The lowest band of a two-dimensional electron in a stepped magnetic field

H = −∂²/∂x² + (−i∂/∂y − A(x))² + V(x) acts in the continuum plane. The field B = A′ is 1 for x < 0, 0 for 0 < x < 1 and 1 for x > 1, and A(0) = 0. V is −0.5 for 0 < x < 1, and otherwise 0. Enclose E, the bottom of the spectrum.

Bounds are rounded outwards (lower ones down, upper ones up), and the least values of G and the parabolas' minima are rounded down. Gaps come from the printed numbers.

Here A = x, 0 and x − 1 in turn. For ψ = e^(iky)f(x), the potential for f is (A − k)² + V, with lowest level E(k). The commutator of the two velocities gives H ≥ B + V ≥ −0.5. Keeping some kinetic energy, H ≥ −0.5775∂²/∂x² + 0.65B + V, a potential with steps 0.65, −0.5 and 0.65 whose spectrum starts above 0.296.

From above, take f = 6 + x − x² on −2 < x < 3, and 0 elsewhere.
x | ∫f² | ∫f′² | ∫Af² | ∫A²f²
−2 to 0 | 496/15 | 62/3 | −292/15 | 1808/105
0 to 1 | 1141/30 | 1/3 | 0 | 0
1 to 3 | 496/15 | 62/3 | 292/15 | 1808/105
The best k is ⟨A⟩ = 0, with energy 0.40000 + 0.33061 − 0 − 0.18256 (the last from V), so E ≤ 0.549.

At k = 0, for any continuous F, expanding ∫(f′ + Ff)² ≥ 0 bounds E(k) by the least of G = F′ − F² + A² + V.
x | F | G | least
below −1 | −0.34 + 0.9x | 0.7844 + 0.612x + 0.19x² | 0.291
−1 to −0.75 | −0.4 + 0.84x | 0.68 + 0.672x + 0.2944x² | 0.302
−0.75 to −0.5 | −0.43 + 0.8x | 0.6151 + 0.688x + 0.36x² | 0.301
−0.5 to −0.25 | −0.47 + 0.72x | 0.4991 + 0.6768x + 0.4816x² | 0.281
−0.25 to 0 | −0.49 + 0.64x | 0.3999 + 0.6272x + 0.5904x² | 0.280
0 to 0.25 | −0.49 + 1.04x | 0.2999 + 1.0192x − 1.0816x² | 0.299
0.25 to 0.5 | −0.44 + 0.84x | 0.1464 + 0.7392x − 0.7056x² | 0.287
0.5 to 0.75 | −0.44 + 0.84x | 0.1464 + 0.7392x − 0.7056x² | 0.303
0.75 to 1 | −0.56 + x | 0.1864 + 1.12x − x² | 0.306
1 to 1.25 | −0.12 + 0.56x | 1.5456 − 1.8656x + 0.6864x² | 0.286
1.25 to 1.5 | −0.17 + 0.6x | 1.5711 − 1.796x + 0.64x² | 0.311
1.5 to 1.75 | −0.17 + 0.6x | 1.5711 − 1.796x + 0.64x² | 0.317
1.75 to 2 | −0.03 + 0.52x | 1.5191 − 1.9688x + 0.7296x² | 0.308
above 2 | −0.79 + 0.9x | 1.2759 − 0.578x + 0.19x² | 0.879
So E(0) ≥ 0.280, against an uncertified estimate of 0.365. That is weaker than the commutator bound.

Outside −2.5 ≤ k ≤ 2.5, |A − k| ≥ 2.5 for 0 ≤ x ≤ 1. Any zero of A − k then has 2.5 magnetic lengths of uniform field on each side. Cut out with Neumann ends, that oscillator starts above 0.98|B|, and the potential is higher everywhere else, so E(k) ≥ 0.98. In between, E(k) − k² is a minimum of functions linear in k, so it's concave and lies above its chords. Fine step potentials bound E(k) at each node:
k | E(k) ≥ | parabola below E back to the last node (rounded) | its minimum
−2.5 | 0.999 | – | –
−1.1 | 0.843 | k² + 3.4886k + 3.4704 | 0.427 at −1.74
−0.3 | 0.417 | k² + 0.8675k + 0.5873 | 0.399 at −0.43
−0.06 | 0.367 | k² + 0.1517k + 0.3725 | 0.366 at −0.08
0 | 0.365 | k² + 0.0267k + 0.3650 | 0.364 at −0.013
0.06 | 0.367 | k² − 0.0267k + 0.3650 | 0.364 at 0.013
0.3 | 0.417 | k² − 0.1517k + 0.3725 | 0.366 at 0.08
1.1 | 0.843 | k² − 0.8675k + 0.5873 | 0.399 at 0.43
2.5 | 0.999 | k² − 3.4886k + 3.4704 | 0.427 at 1.74
The weakest stretch, −0.06 to 0, gives E ≥ 0.364.

Finite elements at k = 0 give E ≤ 0.365395. Adding nodes where the bound is weakest, with each E(k) bounded to five places:
nodes | weakest k | lower | gap/max abs(B) | seconds
2 | 0.00 | −5.3 | 5.7 | 1
4 | 1.12 | −0.9 | 1.3 | 1
7 | −0.06 | 0.3613 | 0.0041 | 2
11 | −0.002 | 0.365356 | 3.9e-5 | 3
With 11 nodes, the parabolas stay above the unrounded upper bound outside [−0.01, 0.01], so any minimizing k lies there.

At k = 0, ⟨x⟩ ≈ 0.50, ⟨(A − k)²⟩ ≈ 0.191 and E″ ≈ 1.2, and the regions hold 0.2575, 0.4850 and 0.2575 of the state (uncertified). The band dips at least 0.634 below the bulk Landau level 1.